Raising a lower bound a few operators at a time: 6 electrons in 5 orbitals of azetidine with its N–C4 bond stretched to 2.10 Å

Azetidine (C₃H₇N, SMILES C1CNC1, with its heavy atoms numbered from the left), with its N–C4 bond stretched from 1.47 to 2.10 Å. Bond lengths in Å: C4–H10 1.07. We keep 6 electrons in 5 delocalized RHF/6-31G orbitals, named by their main parts, and freeze the other 26. Filled in the mean field: 1 = σ(C4–H10), 2 = sp(N) + σ(N–C4), 3 = sp(N) − σ(N–C4). Empty: 4 = σ*(N–C4), 5 = σ*(C4–H10).

Let a_p and b_p remove an up and a down electron from orbital p, and E_pq = a_p†a_q + b_p†b_q. Then H = Σ h_pq E_pq + ½ Σ (pq|rs) (E_pq E_rs − δ_qr E_ps) is defined by these rounded integrals, with h_pq = h_qp and (pq|rs) = (qp|rs) = (rs|pq). Any others are set to zero. That can drop small repulsion integrals, apart from their mean field, which we add to h. With that and the rounding, this H is only a model of the active space. Energies are in millihartree.
h11 = −2488, h22 = −2633, h33 = −2339, h44 = −2185, h55 = −1539, h12 = −39, h13 = 58, h14 = 39, h15 = −143, h23 = 31, h24 = −131, h34 = 123
(11|11) = 688, (11|22) = 238, (11|33) = 309, (11|44) = 411, (11|55) = 640, (22|22) = 696, (22|33) = 492, (22|44) = 440, (22|55) = 227, (33|33) = 477, (33|44) = 452, (33|55) = 296, (44|44) = 521, (44|55) = 398, (55|55) = 648
(13|13) = 22, (14|14) = 32, (15|15) = 154, (23|23) = 81, (24|24) = 58, (34|34) = 144, (45|45) = 21
(11|12) = −29, (11|13) = 34, (11|14) = −24, (11|23) = −60, (11|24) = −36, (11|34) = 116, (22|12) = 33, (22|13) = −32, (22|15) = 26, (22|23) = 65, (22|24) = 98, (22|34) = −132, (33|12) = 17, (33|13) = −28, (33|15) = 46, (33|23) = 23, (33|24) = 25, (33|34) = −73, (44|13) = −20, (44|14) = −19, (44|15) = 89, (44|23) = −35, (44|24) = 16, (55|12) = −28, (55|13) = 36, (55|14) = −15, (55|23) = −57, (55|24) = −38, (55|34) = 116
(13|14) = 19, (13|34) = 15, (14|34) = −17, (14|45) = 21, (15|25) = −15, (15|34) = 38, (15|35) = 23, (23|34) = −55, (24|34) = −50

E₀ is the lowest energy of this finite-basis H for 6 electrons with total spin 0. ⟨H⟩ is linear in the moments γ_pq = ⟨E_pq⟩ and Γ(pq|rs) = ⟨E_pq E_rs⟩ − δ_qr γ_ps, the spin-free one- and two-electron reduced density matrices (RDMs). As H is real, we can take the state to be real, with γ_pq = γ_qp and Γ(pq|rs) = Γ(rs|pq) = Γ(qp|sr). Minimizing ⟨H⟩ over all values of the moments that meet a chosen set of necessary conditions is a semidefinite program, and gives a lower bound (the variational 2-RDM method, or bootstrap).

Our operators are the excitations E_pq, the triplet excitations M_pq = √6 b_p†a_q, the singlet pairs S_pq = b_q a_p + b_p a_q, the triplet pairs T_pq = √6 a_q a_p, the hole pairs S† and T†, and c_p = √2 a_p and c†. The square roots only clear fractions. Averaging a state over all directions of its spin leaves γ and Γ unchanged, so we always do so, for trial states too. Then γ and Γ determine the averages of our operators' products. Normal ordering gives
⟨M_pq†M_rs⟩ = 3δ_pr γ_qs − Γ(qp|rs) − 2Γ(qs|rp)
⟨S_pq†S_rs⟩ = Γ(pr|qs) + Γ(ps|qr)
For holes, add 2δ_pq w_rs + 2δ_rs w_pq − δ_ps w_rq − δ_rq w_ps to each Γ(pq|rs), where w = δ − γ.

The N-representability conditions that we impose are:
- Sum rules, two for the number of electrons and one for the total spin: Σ γ_pp = 6, Σ_r Γ(pq|rr) = 5γ_pq and Σ_r Γ(pr|rq) = −γ_pq.
- Box bounds: 0 ≤ γ_pp ≤ 2, 0 ≤ Γ(pp|qq) ≤ 4, and any other γ is within ±1 and Γ within ±2.
- ⟨A†A⟩ ≥ 0 for each single operator A above.
- The square O†O has ⟨O†O⟩ ≥ 0 for every real combination O of the operators in a chosen basis, so that their moment matrix ⟨A†B⟩ is positive semidefinite. It has a block for each type of operator, and the constant 1 counts as type E. Complete blocks give the P (S, T), Q (S†, T†) and G (E, M) conditions.

This H is small enough to diagonalize, so we do that first. To make a trial state, we take the main kets of the exact lowest state, and optimize and round their amplitudes. This trial state, which we don't normalize, gives an upper bound. In its kets, pq creates the singlet pair a_p†b_q† + a_q†b_p†, and pp creates a_p†b_p†.
ψ = 100|11 22 33⟩ − 24|11 22 44⟩ − 8|22 33 55⟩ − 7|11 23 44⟩ − 5|11 33 44⟩ + 4|11 22 34⟩ − 2|13 22 44⟩ + 2|13 22 55⟩ − 2|15 22 34⟩ − 2|22 33 44⟩ + 2|22 44 55⟩ − |12 33 55⟩ + |15 22 44⟩
Its energy is U ≈ −9170.974, and its correlation energy, counted from its first ket, is 62. The orbitals hold 1.98, 1.99, 1.88, 0.14 and 0.02 electrons, each rounded separately. By the gap we mean U minus the lower bound, and by a gain or loss a rise or fall of the lower bound. We also solve with complete blocks beforehand, and use that bound and E₀ to judge our progress and decide when to stop.

We start with these operators in the basis:
Complete blocks: E, T†
The bound is then −9218.7.

At each step we look for single operators or small groups that would rule out the current minimizer, and shortlist them, mainly by cheap estimates that use ψ. We try each candidate by solving again, and keep the one that raises the bound most per operator. Those that we show or work through are picked afterwards: the winner, and a sample that favours large gains and violations. Choices are made before rounding, and ties or very near ties are broken arbitrarily. Gains, losses and computed bounds follow from the rounded gaps, so a very small gain or loss shows as zero. Moments, matrix entries, weights and other diagnostics are each rounded from unrounded values, so they can disagree in the last digits, or show as zero when small. Numbers are computed in floating point unless they are called proved. Proved bounds are rounded outwards, and the windows between them come from the printed numbers, as do percentages. By the minimizer we mean the optimal moments, taken near their analytic centre if they aren't unique.

The dual solution is a certificate: it writes ⟨H⟩ as the bound plus nonnegative terms, such as weighted squares. A term's slack is its value in ψ, so the slacks add up to the gap and show where the bound, or ψ, falls short. In a tight certificate, an operator's square can therefore have a large weight only if the operator nearly annihilates ψ. A certificate's split into squares isn't unique, so squares that we quote in different places can come from different splits. In tables, O combines the new operators, and perhaps some already in the basis, so that its square has a negative average at the minimizer.

Step 1. The gap is 47.7. We try 22 candidates, and show 9.
Slack in each block or other part of the certificate, leaving out any that rounds to zero: box bounds 5.1, single operators 11.2, E 30.9, T† 0.5.
Terms with most slack, taking at most one from each block: the square of E15 + 0.96 E34 + 0.8 E11 − 1.99 + … with weight 140 has 9; 35Γ(44|44) has 5; the square of S44 with weight 17 has 5.
The off-diagonal moments that lower the minimizer's energy most, relative to ψ, are Γ(34|34) = −0.76 (−0.45 in ψ; coefficient 144 in ⟨H⟩, counting every term with this moment), Γ(15|15) = −0.34 (−0.16 in ψ; coefficient 154 in ⟨H⟩) and Γ(24|24) = −0.32 (−0.09 in ψ; coefficient 58 in ⟨H⟩).
add | O | ⟨O†O⟩ | in ψ | gain
M24, M42 | M24 − 0.2 M42 | −0.18 | 0.15 | 3.4
M34, M43 | M34 − 0.4 M43 | −1.0 | 0.17 | 15.0
S11, S44, S55 | S55 + 0.7 S44 + 0.2 S11 | −0.27 | 0.18 | 9.3
S22, S33, S44 | S44 + 0.4 S33 + 0.2 S22 | −0.80 | 0.24 | 17.8
S33, S44 | S44 + 0.4 S33 | −0.67 | 0.15 | 15.2
S11†, S44† | S11† + 0.1 S44† | −0.053 | 0.049 | 2.1
S11†, S55† | S11† + 0.2 S55† | −0.12 | 0.060 | 7.6
S22†, S33†, S44† | S33† + 0.5 S22† + 0.5 S44† | −1.1 | 0.21 | 20.7
S33†, S44† | S33† + 0.4 S44† | −0.70 | 0.10 | 14.2
We keep S33 and S44. To see why S44 and S33 go together, note that S44|11 22 44⟩ = S33|11 22 33⟩. These kets have amplitudes −24 and 100 in ψ, so they cancel in S44 + 0.24 S33. Its square averages to 0.051 in ψ, against 0.26 for S44 alone. The new certificate has S33 in the square of S44 + 0.26 S33, with weight 35, and its cross terms with S33 supply 37 of the coefficient 144 of Γ(34|34) in ⟨H⟩.

Step 2. The gap is 32.5. We try 22 candidates, and show 9.
Terms with most slack: the square of E15 + 0.18 E51 + 0.1 E44 + 0.07 E35 + … with weight 431 has 9; the square of M15 with weight 80 has 3.2.
(a) The minimizer has Γ(15|15) = −0.34 (−0.16 in ψ; coefficient 154 in ⟨H⟩). For A = M15 and B = M51,
⟨A†A⟩ = 3γ55 − 2Γ(11|55) − Γ(15|51) = 0
⟨A†B⟩ = −3Γ(15|15) = 1.02, ⟨B†B⟩ = 3γ11 − 2Γ(11|55) − Γ(15|51) = 5.79
So O = A − 0.2B has ⟨O†O⟩ = −0.18, against 0.090 in ψ.
Adding M15 and M51 gains 10.7.
(b) The minimizer has Γ(15|15) = −0.34 (−0.16 in ψ; coefficient 154 in ⟨H⟩), Γ(11|11) = 1.931 (1.98 in ψ), γ11 = 1.965, γ55 = 0.03 and Γ(55|55) = 0. For O = S11† + 0.2 S55†,
⟨O†O⟩ = [4 − 4γ11 + 2Γ(11|11)] + 0.04[4 − 4γ55 + 2Γ(55|55)] + 0.8Γ(15|15) = 0.002 + 0.155 − 0.272 = −0.115, against 0.060 in ψ.
Adding S11† and S55† gains 7.2.
(c) The minimizer has Γ(24|24) = −0.31 (−0.09 in ψ; coefficient 58 in ⟨H⟩), Γ(23|23) = −0.05 (0.02 in ψ; coefficient 81 in ⟨H⟩), γ22 = 1.96, γ33 = 1.86, γ44 = 0.18, Γ(22|22) = 1.92, Γ(33|33) = 1.83, Γ(34|34) = −0.48 and Γ(44|44) = 0.13. For O = S22† + 0.8 S33† + 0.4 S44†,
⟨O†O⟩ = [4 − 4γ22 + 2Γ(22|22)] + 0.64[4 − 4γ33 + 2Γ(33|33)] + 0.16[4 − 4γ44 + 2Γ(44|44)] + 3.2Γ(23|23) + 1.6Γ(24|24) + 1.28Γ(34|34) = 0.00 + 0.14 + 0.57 − 0.16 − 0.50 − 0.61 = −0.56, against 0.094 in ψ.
Adding S22†, S33† and S44† gains 6.0.
Gains from other candidates: M24, M42 and M43 → 2.7; S11 → 1.2; S22 → 2.6; S22 and S23 → 4.4; S23 → 1.3; S34 → 0.5.
We keep M15 and M51. Note that M15|22 33 55⟩ = −M51|11 22 33⟩. These kets have amplitudes −8 and 100 in ψ, so they cancel in M15 − 0.08 M51. Its square averages to 0.0033 in ψ, against 0.040 for M15 alone. The new certificate has M51 in the square of M15 − 0.1 M51, with weight 102, and its cross terms with M51 supply 62 of the coefficient 154 of Γ(15|15) in ⟨H⟩.

Step 3. The gap is 21.83. We try 40 candidates, and show 8.
Terms with most slack: the square of E24 − 0.72 E55 − 0.71 E11 + 2.16 + … with weight 124 has 5; the square of S44 + 0.26 S33 with weight 35 has 1.9.
Off the diagonal, the energy is lowered most by Γ(11|34) = 0.03 (0.11 in ψ; coefficient 232 in ⟨H⟩), Γ(24|24) = −0.31 (−0.09 in ψ; coefficient 58 in ⟨H⟩) and γ34 = 0.01 (0.06 in ψ; coefficient 246 in ⟨H⟩).
The minimizer has Γ(24|24) = −0.31 (−0.09 in ψ; coefficient 58 in ⟨H⟩). For A = S44, B = S33, C = S22 and D = S23,
⟨A†A⟩ = 2Γ(44|44) = 0.25
⟨A†B⟩ = 2Γ(34|34) = −0.95, ⟨B†B⟩ = 2Γ(33|33) = 3.67
⟨A†C⟩ = 2Γ(24|24) = −0.63, ⟨B†C⟩ = 2Γ(23|23) = −0.09, ⟨C†C⟩ = 2Γ(22|22) = 3.85
⟨A†D⟩ = 2Γ(24|34) = 0.32, ⟨B†D⟩ = 2Γ(23|33) = 0.06, ⟨C†D⟩ = 2Γ(22|23) = 0.06, ⟨D†D⟩ = Γ(22|33) + Γ(23|32) = 1.82
So O = A + 0.3B + 0.2C − 0.2D has ⟨O†O⟩ = −0.17, against 0.12 in ψ.
Adding S22 and S23 gains 4.42, and separately they gain 2.57 and 1.29.
Other candidates:
add | O | ⟨O†O⟩ | in ψ | gain
M25 | M15 − M25 − 0.1 M51 | −0.044 | 0.0043 | 0.13
M53 | M15 − 0.1 M51 − 0.05 M53 | −0.015 | 0.0089 | 0.86
S11 | S44 + 0.3 S33 + 0.1 S11 | −0.033 | 0.091 | 1.00
S11, S22, S23 | S44 + 0.3 S33 + 0.2 S22 − 0.2 S23 + 0.1 S11 | −0.21 | 0.15 | 5.45
S22 | S44 + 0.3 S33 + 0.2 S22 | −0.10 | 0.15 | 2.57
S34 | S44 + 0.6 S34 + 0.2 S33 | −0.044 | 0.057 | 0.53
S22†, S33†, S44† | S22† + 0.8 S33† + 0.4 S44† | −0.53 | 0.094 | 5.71
We keep S22, which takes a singlet pair from sp(N) + σ(N–C4).

Step 4. The gap is 19.26. We try 40 candidates, and show 10.
The minimizer has Γ(24|24) = −0.21 (−0.09 in ψ; coefficient 58 in ⟨H⟩) and Γ(24|34) = 0.19 (0.13 in ψ; coefficient −100 in ⟨H⟩). For A = S44, B = S33, C = S23 and D = S22,
⟨A†A⟩ = 2Γ(44|44) = 0.283
⟨A†B⟩ = 2Γ(34|34) = −0.929, ⟨B†B⟩ = 2Γ(33|33) = 3.67
⟨A†C⟩ = 2Γ(24|34) = 0.37, ⟨B†C⟩ = 2Γ(23|33) = 0.05, ⟨C†C⟩ = Γ(22|33) + Γ(23|32) = 1.82
⟨A†D⟩ = 2Γ(24|24) = −0.41, ⟨B†D⟩ = 2Γ(23|23) = −0.07, ⟨C†D⟩ = 2Γ(22|23) = 0.07, ⟨D†D⟩ = 2Γ(22|22) = 3.90
So O = A + 0.3B − 0.2C + 0.1D has ⟨O†O⟩ = −0.075, against 0.038 in ψ.
Adding S23 gains 1.85.
Other candidates:
add | O | ⟨O†O⟩ | in ψ | gain
M24 | M15 − M24 − 0.1 M51 | −0.010 | 0.047 | 0.03
M34 | M15 + 0.1 M34 − 0.1 M51 | −0.0048 | 0.0095 | 0.23
M35 | M15 + 0.9 M35 − 0.14 M51 | −0.042 | 0.019 | 0.32
M52 | M15 − 0.1 M51 + 0.03 M52 | −0.0055 | 0.0080 | 0.33
M53 | M15 − 0.1 M51 − 0.05 M53 | −0.014 | 0.0089 | 0.86
S13 | S44 + 0.26 S33 − 0.1 S13 + 0.1 S22 | −0.018 | 0.062 | 0.43
S14 | S44 + 0.26 S33 − 0.2 S14 + 0.1 S22 | −0.0066 | 0.062 | 0.14
S45 | S44 − S45 + 0.3 S33 + 0.1 S22 | −0.022 | 0.075 | 0.02
S22†, S33†, S44† | S22† + 0.7 S33† + 0.3 S44† | −0.27 | 0.026 | 3.41
We keep S23, which takes a singlet pair from sp(N) + σ(N–C4) and sp(N) − σ(N–C4).

Step 5. The gap is 17.41. We try 40 candidates, and show 10.
(a) The minimizer has Γ(34|44) = −0.06 (−0.02 in ψ; coefficient 0 in ⟨H⟩). For A = S34, B = S44, C = S23 and D = S33,
⟨A†A⟩ = Γ(33|44) + Γ(34|43) = 0.023
⟨A†B⟩ = 2Γ(34|44) = −0.119, ⟨B†B⟩ = 2Γ(44|44) = 0.328
⟨A†C⟩ = Γ(23|34) + Γ(24|33) = 0.06, ⟨B†C⟩ = 2Γ(24|34) = 0.22, ⟨C†C⟩ = Γ(22|33) + Γ(23|32) = 1.81
⟨A†D⟩ = 2Γ(33|34) = 0.17, ⟨B†D⟩ = 2Γ(34|34) = −0.95, ⟨C†D⟩ = 2Γ(23|33) = 0.01, ⟨D†D⟩ = 2Γ(33|33) = 3.67
So O = A + 0.8B − 0.1C + 0.1D has ⟨O†O⟩ = −0.068, against 0.037 in ψ.
Adding S34 gains 0.82.
(b) The minimizer has Γ(24|24) = −0.22 (−0.09 in ψ; coefficient 58 in ⟨H⟩) and Γ(23|23) = −0.03 (0.02 in ψ; coefficient 81 in ⟨H⟩). For A = S22†, B = S33† and C = S44†,
⟨A†A⟩ = 4 − 4γ22 + 2Γ(22|22) = 0
⟨A†B⟩ = 2Γ(23|23) = −0.06, ⟨B†B⟩ = 4 − 4γ33 + 2Γ(33|33) = 0.33
⟨A†C⟩ = 2Γ(24|24) = −0.44, ⟨B†C⟩ = 2Γ(34|34) = −0.95, ⟨C†C⟩ = 4 − 4γ44 + 2Γ(44|44) = 3.57
So O = A + 0.7B + 0.3C has ⟨O†O⟩ = −0.26, against 0.026 in ψ.
Adding S22†, S33† and S44† gains 3.16.
Gains from other candidates: M24, M33 and M34 → 1.19; M33 and M34 → 0.80; M52 → 0.33; M53 → 0.86; S11 → 1.03; S13 → 0.43; S45 → 0.03; S22†, S33† and S34† → 2.00.
We keep S22†, S33† and S44†. Note that S33†|11 22 44⟩ = S44†|11 22 33⟩. These kets have amplitudes −24 and 100 in ψ, so they cancel in S33† + 0.24 S44†. Its square averages to 0.0010 in ψ, against 0.21 for S33† alone. The new certificate has S44† in the square of S22† + 0.46 S33† + 0.19 S44†, with weight 32, and its cross terms with S44† supply 25 of the coefficient 58 of Γ(24|24) in ⟨H⟩.

Step 6. The gap is 14.25. We try 50 candidates, and show 10.
Terms with most slack: the square of E14 − 0.8 E34 − 0.73 E55 + 1.73 + … with weight 85 has 4.1.
(a) The minimizer has Γ(15|15) = −0.20 (−0.16 in ψ; coefficient 154 in ⟨H⟩) and Γ(15|35) = −0.09 (−0.04 in ψ; coefficient 46 in ⟨H⟩). For A = M15, B = M51 and C = M53,
⟨A†A⟩ = 3γ55 − 2Γ(11|55) − Γ(15|51) = 0.059
⟨A†B⟩ = −3Γ(15|15) = 0.588, ⟨B†B⟩ = 3γ11 − 2Γ(11|55) − Γ(15|51) = 5.90
⟨A†C⟩ = −3Γ(15|35) = 0.27, ⟨B†C⟩ = 3γ13 − 2Γ(13|55) − Γ(15|53) = 0.00, ⟨C†C⟩ = 3γ33 − 2Γ(33|55) − Γ(35|53) = 5.50
So O = A − 0.1B − 0.05C has ⟨O†O⟩ = −0.013, against 0.0089 in ψ.
Adding M53 gains 0.79.
(b) The minimizer has Γ(23|24) = 0.043 (0.00 in ψ; coefficient 0 in ⟨H⟩), γ22 = 1.977, γ33 = 1.85, γ44 = 0.17, Γ(22|22) = 1.968, Γ(33|44) = 0.06 and Γ(34|43) = −0.01. For O = S22† − S34†,
⟨O†O⟩ = [4 − 4γ22 + 2Γ(22|22)] + [2 − γ33 − γ44 + Γ(33|44) + Γ(34|43)] − 4Γ(23|24) = 0.028 + 0.030 − 0.172 = −0.114, against 0.004 in ψ.
Adding S34† gains 2.06.
(c) The minimizer has Γ(14|14) = −0.20 (−0.04 in ψ; coefficient 32 in ⟨H⟩), γ11 = 1.973, γ33 = 1.850, Γ(11|11) = 1.965, Γ(13|13) = −0.008, Γ(33|33) = 1.84, Γ(34|34) = −0.46 and Γ(44|44) = 0.15. For O = S11† + 0.8 S33† + 0.3 S44†,
⟨O†O⟩ = [4 − 4γ11 + 2Γ(11|11)] + 0.64[4 − 4γ33 + 2Γ(33|33)] + 0.09[4 − 4γ44 + 2Γ(44|44)] + 3.2Γ(13|13) + 1.2Γ(14|14) + 0.96Γ(34|34) = 0.038 + 0.179 + 0.326 − 0.026 − 0.240 − 0.442 = −0.165, against 0.055 in ψ.
Adding S11† gains 1.03.
Gains from other candidates: M24, M33 and M34 → 1.43; M34 → 0.21; S11 → 0.96; S11, S13 and S34 → 1.97; S34 → 0.54; S12† → 0.24; S24† → 1.61.
We keep S34†, which puts a singlet pair into sp(N) − σ(N–C4) and σ*(N–C4). Since S34† puts an electron into the nearly full sp(N) − σ(N–C4), it nearly annihilates ψ, and its square averages to only 0.010 there. The new certificate has S34† in the square of S34† − 0.83 S33† − 0.78 S22† − 0.22 S44†, with weight 21, and its cross terms with S34† supply 89 of the coefficient 246 of γ34 in ⟨H⟩.

Step 7. The gap is 12.19. We try 52 candidates, and show 6.
Slack by part: E 10.8, M 0.6, S 0.3, S† 0.1, T† 0.4.
Off the diagonal, the energy is lowered most by Γ(15|15) = −0.19 (−0.16 in ψ; coefficient 154 in ⟨H⟩), Γ(14|14) = −0.19 (−0.04 in ψ; coefficient 32 in ⟨H⟩) and Γ(11|34) = 0.097 (0.111 in ψ; coefficient 232 in ⟨H⟩).
add | O | ⟨O†O⟩ | in ψ | gain
M14, M33, M34 | M14 − 0.8 M33 − 0.3 M34 | −0.12 | 0.053 | 0.93
M44 | M15 − 0.7 M44 − 0.1 M51 | −0.050 | 0.012 | 0.72
S11 | S44 + 0.25 S33 + 0.1 S11 − 0.1 S23 | −0.020 | 0.044 | 0.95
S11† | S11† + 0.8 S33† + 0.3 S44† | −0.17 | 0.055 | 1.30
S13† | S13† − 0.8 S33† − 0.3 S44† | −0.15 | 0.032 | 1.58
S14† | S34† + 0.8 S14† | −0.066 | 0.023 | 1.23
We keep S13†, which puts a singlet pair into σ(C4–H10) and sp(N) − σ(N–C4). Since S13† puts an electron into the nearly full σ(C4–H10), it nearly annihilates ψ, and its square averages to only 0.0046 there. The new certificate has S13† in the square of S34† − 0.96 S33† − 0.93 S22† + 0.38 S13† + …, with weight 24, and its cross terms with S13† supply −34 of the coefficient −56 of Γ(13|33) in ⟨H⟩.

Step 8. The gap is 10.61. We try 50 candidates, and show 10.
Terms with most slack: the square of E14 + 0.49 E15 + 0.41 E45 + 0.37 + … with weight 115 has 3.3.
(a) The minimizer has Γ(13|35) = 0.027 (0.001 in ψ; coefficient 0 in ⟨H⟩), Γ(15|15) = −0.194 (−0.16 in ψ; coefficient 154 in ⟨H⟩), γ11 = 1.97, γ33 = 1.871, γ55 = 0.026, Γ(11|55) = 0.007, Γ(15|33) = −0.005, Γ(15|51) = 0.006 and Γ(33|33) = 1.862. For O = M15 + 0.7 M33 − 0.1 M51,
⟨O†O⟩ = [3γ55 − 2Γ(11|55) − Γ(15|51)] + 0.49[3γ33 − 3Γ(33|33)] + 0.01[3γ11 − 2Γ(11|55) − Γ(15|51)] − 1.26[2Γ(13|35) + Γ(15|33)] + 0.6Γ(15|15) = 0.058 + 0.013 + 0.059 − 0.062 − 0.116 = −0.048, against 0.028 in ψ.
Adding M33 gains 0.37.
(b) The minimizer has Γ(15|15) = −0.19 (−0.16 in ψ; coefficient 154 in ⟨H⟩) and Γ(15|35) = −0.10 (−0.04 in ψ; coefficient 46 in ⟨H⟩). For A = M15, B = M51 and C = M53,
⟨A†A⟩ = 3γ55 − 2Γ(11|55) − Γ(15|51) = 0.057
⟨A†B⟩ = −3Γ(15|15) = 0.581, ⟨B†B⟩ = 3γ11 − 2Γ(11|55) − Γ(15|51) = 5.90
⟨A†C⟩ = −3Γ(15|35) = 0.29, ⟨B†C⟩ = 3γ13 − 2Γ(13|55) − Γ(15|53) = 0.02, ⟨C†C⟩ = 3γ33 − 2Γ(33|55) − Γ(35|53) = 5.60
So O = A − 0.1B − 0.05C has ⟨O†O⟩ = −0.015, against 0.0089 in ψ.
Adding M53 gains 0.89.
Gains from other candidates: M11 → 0.08; M13 → 0.04; M55 → 0.05; S11 → 1.11; S13 → 0.10; S55 → 0.13; S11† → 1.25; S55† → 0.13.
We keep S11†, which puts a singlet pair into σ(C4–H10).

Step 9. The gap is 9.36. We try 49 candidates, and show 12.
(a) The minimizer has Γ(23|33) = 0.019 (0.007 in ψ; coefficient 46 in ⟨H⟩) and Γ(24|34) = 0.152 (0.129 in ψ; coefficient −100 in ⟨H⟩). For A = S23†, B = S33† and C = S44†,
⟨A†A⟩ = 2 − γ22 − γ33 + Γ(22|33) + Γ(23|32) = 0
⟨A†B⟩ = −2γ23 + 2Γ(23|33) = −0.031, ⟨B†B⟩ = 4 − 4γ33 + 2Γ(33|33) = 0.22
⟨A†C⟩ = 2Γ(24|34) = 0.30, ⟨B†C⟩ = 2Γ(34|34) = −0.88, ⟨C†C⟩ = 4 − 4γ44 + 2Γ(44|44) = 3.71
So O = A − 0.6B − 0.2C has ⟨O†O⟩ = −0.066, against 0.0012 in ψ.
Adding S23† gains 1.44.
(b) The minimizer has Γ(35|35) = 0.15 (0.00 in ψ; coefficient 0 in ⟨H⟩). For A = S55, B = S44, C = S33 and D = S23,
⟨A†A⟩ = 2Γ(55|55) = 0.033
⟨A†B⟩ = 2Γ(45|45) = −0.023, ⟨B†B⟩ = 2Γ(44|44) = 0.273
⟨A†C⟩ = 2Γ(35|35) = 0.30, ⟨B†C⟩ = 2Γ(34|34) = −0.88, ⟨C†C⟩ = 2Γ(33|33) = 3.73
⟨A†D⟩ = 2Γ(25|35) = −0.05, ⟨B†D⟩ = 2Γ(24|34) = 0.30, ⟨C†D⟩ = 2Γ(23|33) = 0.04, ⟨D†D⟩ = Γ(22|33) + Γ(23|32) = 1.86
So O = A − 0.9B − 0.3C + 0.2D has ⟨O†O⟩ = −0.082, against 0.073 in ψ.
Adding S55 gains 0.11. The new minimizer satisfies this square mainly by moving Γ(35|35) from 0.149 to 0.058.
Gains from other candidates: M24, M33 and M34 → 0.68; M34 and M43 → 0.40; M34, M43 and M44 → 0.90; M43 → 0.09; M52 → 0.30; M53 → 0.87; S11 → 0.59; S13 → 0.10; S15 → 0.16; S45† → 0.02.
We keep S23†, which puts a singlet pair into sp(N) + σ(N–C4) and sp(N) − σ(N–C4). Note that S23†|11 23 44⟩ = −S44†|11 22 33⟩. These kets have amplitudes −7 and 100 in ψ, so they cancel in S23† − 0.07 S44†. Its square averages to 0.00013 in ψ, against 0.018 for S23† alone. The new certificate has S23† in the square of S23† + 0.35 S22† + 0.1 S13† − 0.05 S44† + …, with weight 112, and its cross terms with S23† supply −20 of the coefficient −100 of Γ(24|34) in ⟨H⟩.

Step 10. The gap is 7.92. We try 48 candidates, and show 11.
Terms with most slack: the square of E15 + 0.44 E14 + 0.3 E45 + 0.63 + … with weight 155 has 1.9; the square of S11† + 0.83 S34† + 0.63 S33† − 0.61 S23† + … with weight 15 has 0.7.
(a) The minimizer has Γ(14|14) = −0.15 (−0.04 in ψ; coefficient 32 in ⟨H⟩). For A = S44, B = S33, C = S23 and D = S11,
⟨A†A⟩ = 2Γ(44|44) = 0.2657
⟨A†B⟩ = 2Γ(34|34) = −0.897, ⟨B†B⟩ = 2Γ(33|33) = 3.72
⟨A†C⟩ = 2Γ(24|34) = 0.271, ⟨B†C⟩ = 2Γ(23|33) = 0.01, ⟨C†C⟩ = Γ(22|33) + Γ(23|32) = 1.88
⟨A†D⟩ = 2Γ(14|14) = −0.293, ⟨B†D⟩ = 2Γ(13|13) = 0.06, ⟨C†D⟩ = 2Γ(12|13) = −0.02, ⟨D†D⟩ = 2Γ(11|11) = 3.94
So O = A + 0.24B − 0.14C + 0.07D has ⟨O†O⟩ = −0.010, against 0.025 in ψ.
Adding S11 gains 0.15.
(b) The minimizer has Γ(13|13) = 0.032 (0.009 in ψ; coefficient 22 in ⟨H⟩) and Γ(11|11) = 1.968 (1.980 in ψ). For A = S11†, B = S33† and C = S55†,
⟨A†A⟩ = 4 − 4γ11 + 2Γ(11|11) = 0.037
⟨A†B⟩ = 2Γ(13|13) = 0.065, ⟨B†B⟩ = 4 − 4γ33 + 2Γ(33|33) = 0.22
⟨A†C⟩ = 2Γ(15|15) = −0.38, ⟨B†C⟩ = 2Γ(35|35) = 0.12, ⟨C†C⟩ = 4 − 4γ55 + 2Γ(55|55) = 3.94
So O = A − 0.3B + 0.1C has ⟨O†O⟩ = −0.026, against 0.012 in ψ.
Adding S55† gains 1.33.
Gains from other candidates: M25 → 0.10; M34 and M43 → 0.37; M43 → 0.08; M44 → 0.62; M53 → 0.69; M55 → 0.03; S11 and S55 → 0.20; S55 → 0.02; S12† → 0.09.
We keep S55†, which puts a singlet pair into σ*(C4–H10). Note that S11†|22 33 55⟩ = S55†|11 22 33⟩. These kets have amplitudes −8 and 100 in ψ, so they cancel in S11† + 0.08 S55†. Its square averages to 0.0019 in ψ, against 0.027 for S11† alone. The new certificate has S55† in the square of S11† + 0.45 S13† + 0.35 S34† + 0.11 S55† + …, with weight 47, and its cross terms with S55† supply 9.0 of the coefficient 46 of Γ(15|35) in ⟨H⟩.

Step 11. The gap is 6.59. We try 47 candidates, and show 10.
Off the diagonal, the energy is lowered most by γ24 = 0.018 (0.005 in ψ; coefficient −262 in ⟨H⟩), Γ(15|15) = −0.179 (−0.156 in ψ; coefficient 154 in ⟨H⟩) and Γ(11|34) = 0.102 (0.111 in ψ; coefficient 232 in ⟨H⟩).
add | O | ⟨O†O⟩ | in ψ | gain
M33 | M15 + 0.7 M33 − 0.1 M51 | −0.065 | 0.028 | 0.62
M34 | M15 + 0.2 M34 − 0.1 M51 | −0.0077 | 0.020 | 0.26
M44 | M44 − 0.9 M15 | −0.071 | 0.046 | 0.79
M53 | M15 − 0.1 M51 − 0.03 M53 | −0.0060 | 0.0044 | 0.41
S11, S55 | S55 + 0.3 S44 + 0.1 S11 | −0.043 | 0.027 | 0.70
S15 | S15 − S44 − 0.25 S33 + 0.1 S23 | −0.017 | 0.023 | 0.14
S15† | S33† − 0.8 S15† + 0.3 S11† + 0.27 S44† | −0.018 | 0.010 | 0.40
S24† | S22† + 0.7 S24† − 0.2 S33† | −0.0040 | 0.00019 | 0.17
S25† | S13† + S23† + S25† + 0.4 S33† | −0.018 | 0.015 | 0.14
S35† | S13† − 0.4 S35† + 0.04 S55† | −0.011 | 0.020 | 0.39
We keep M44, which flips the spin in σ*(N–C4). The new certificate has M44 in the square of M15 − 0.1 M44 − 0.09 M51, with weight 87, and its cross terms with M44 supply 31 of the coefficient 42 of Γ(14|45) in ⟨H⟩.

Step 12. The gap is 5.80. We try 45 candidates, and show 8.
Terms with most slack: the square of E15 − 0.52 E11 − 0.5 E55 + 1.23 + … with weight 156 has 1.3; the square of S11† + 0.22 S13† + 0.19 S34† + 0.14 S22† + … with weight 66 has 0.5; the square of M15 − 0.1 M44 − 0.09 M51 with weight 87 has 0.34.
add | O | ⟨O†O⟩ | in ψ | gain
M35 | M15 + 0.4 M35 − 0.1 M51 | −0.0041 | 0.0052 | 0.11
M53 | M15 − 0.1 M51 − 0.04 M53 | −0.0072 | 0.0061 | 0.53
S11, S55 | S55 + 0.4 S44 + 0.1 S11 | −0.057 | 0.045 | 0.98
S45 | S44 − 0.8 S45 + 0.26 S33 − 0.1 S23 | −0.029 | 0.023 | 0.09
S55 | S55 + 0.7 S44 + 0.1 S33 | −0.037 | 0.075 | 0.19
S12† | S12† − 0.6 S11† − 0.1 S55† | −0.020 | 0.0082 | 0.47
S14† | S14† + 0.9 S23† + 0.3 S33† | −0.0089 | 0.014 | 0.07
S24† | S22† + 0.7 S24† − 0.2 S33† | −0.0034 | 0.00019 | 0.18
We keep M53, which moves an electron from sp(N) − σ(N–C4) to σ*(C4–H10) and flips its spin. The new certificate has M53 in the square of M15 − 0.09 M44 − 0.09 M51 − 0.03 M53, with weight 90, and its cross terms with M53 supply 14 of the coefficient 46 of Γ(15|35) in ⟨H⟩.

Step 13. The gap is 5.27. We try 42 candidates, and show 9.
add | O | ⟨O†O⟩ | in ψ | gain
M11 | M11 + 0.8 M15 − 0.08 M51 | −0.013 | 0.012 | 0.16
M31, M45, M54 | M45 − 0.3 M54 + 0.1 M31 | −0.045 | 0.079 | 0.24
M45 | M45 + 0.5 M44 | −0.0072 | 0.049 | 0.00
M52 | M15 − 0.1 M51 + 0.03 M52 − 0.03 M53 | −0.0043 | 0.0062 | 0.32
S11, S55 | S55 + 0.7 S44 + 0.1 S11 + 0.1 S33 | −0.090 | 0.042 | 0.69
S55 | S55 + 0.8 S44 + 0.2 S33 | −0.035 | 0.066 | 0.15
S12† | S12† − 0.7 S11† − 0.1 S55† | −0.025 | 0.0060 | 0.47
S14† | S14† + 0.9 S23† + 0.3 S33† | −0.0093 | 0.014 | 0.07
S15† | S11† − 0.5 S15† − 0.3 S33† + 0.1 S55† | −0.0037 | 0.013 | 0.09
We keep S12†, which puts a singlet pair into σ(C4–H10) and sp(N) + σ(N–C4).

Step 14. The gap is 4.80. We try 42 candidates, and show 6.
Off the diagonal, the energy is lowered most by γ24 = 0.017 (0.005 in ψ; coefficient −262 in ⟨H⟩), Γ(15|15) = −0.172 (−0.156 in ψ; coefficient 154 in ⟨H⟩), Γ(14|14) = −0.10 (−0.04 in ψ; coefficient 32 in ⟨H⟩) and Γ(11|34) = 0.103 (0.111 in ψ; coefficient 232 in ⟨H⟩).
add | O | ⟨O†O⟩ | in ψ | gain
M11 | M11 + 0.8 M15 − 0.07 M51 | −0.011 | 0.011 | 0.17
S11, S55 | S55 + 0.7 S44 + 0.1 S11 + 0.1 S33 | −0.085 | 0.042 | 0.70
S14†, S35† | S14† − 0.2 S35† | −0.0052 | 0.014 | 0.14
S24† | S22† + 0.8 S24† − 0.2 S33† | −0.0034 | 0.00022 | 0.13
S35† | S12† + 0.3 S34† + 0.1 S35† − 0.02 S55† | −0.0013 | 0.0027 | 0.02
S45† | S33† − 0.9 S13† − 0.5 S34† + 0.24 S44† − 0.1 S45† − 0.05 S55† | −0.0083 | 0.017 | 0.12
We keep S11 and S55.

With 19 operators added, the bound is −9175.07 and the gap is 4.10. We stop here to keep the program small.

Gains from completing one block: M → 1.56; S → 0.75; S† → 0.68; T → 0.00.
Completing every block, which gives all of P, Q and G, would leave a gap of 1.998. Adding the T1 and T2 conditions as well, ⟨O†O + OO†⟩ ≥ 0 for every cubic O, would leave 0.641.

Every eigenstate is also stationary, with ⟨[H, E_pq]⟩ = 0, which is linear in the same moments.
This is what the most violated of these conditions would have gained at step 3, where the gap was 21.83 and our choice gained 2.57:
condition | value at the minimizer | gain
⟨[H, E12]⟩ = 0 | 6.4 | 0.28
⟨[H, E13]⟩ = 0 | −8.8 | 0.32
⟨[H, E14]⟩ = 0 | −2.9 | 0.00
⟨[H, E23]⟩ = 0 | −7.3 | 0.43
⟨[H, E34]⟩ = 0 | 3.2 | 0.00
Imposing them for all p and q gains 1.04 at that step, 0.06 with the final basis, and 0.000 with complete blocks.

The sum-of-squares certificate for the conditions that we chose, rounded to rational numbers and verified in exact arithmetic, proves E₀ ≥ −9175.08. These are some of its main squares:
weight | operator | slack
470 | E15 + 0.1 E35 + 0.1 E44 + 0.1 E51 + … | 0.64
183 | E55 + 0.98 E11 + 0.83 E34 − 2.76 + … | 0.55
79 | E23 − 0.76 E24 − 0.65 E34 − 1.04 + … | 0.26
78 | S22† + 0.29 S33† + 0.24 S12† − 0.17 S34† + … | 0.03
65 | S11† − 0.23 S12† + 0.2 S13† + 0.17 S34† + … | 0.34
36 | S33† − 0.56 S34† − 0.26 S13† − 0.24 S12† + … | 0.07

With the trial state, we have proved −9175.08 ≤ E₀ ≤ −9170.97, a window of 4.11, or 6.6% of ψ's correlation energy. Our earlier diagonalization gave E₀ ≈ −9171.61, so the lower bound is off by 3.47 and the upper by 0.64.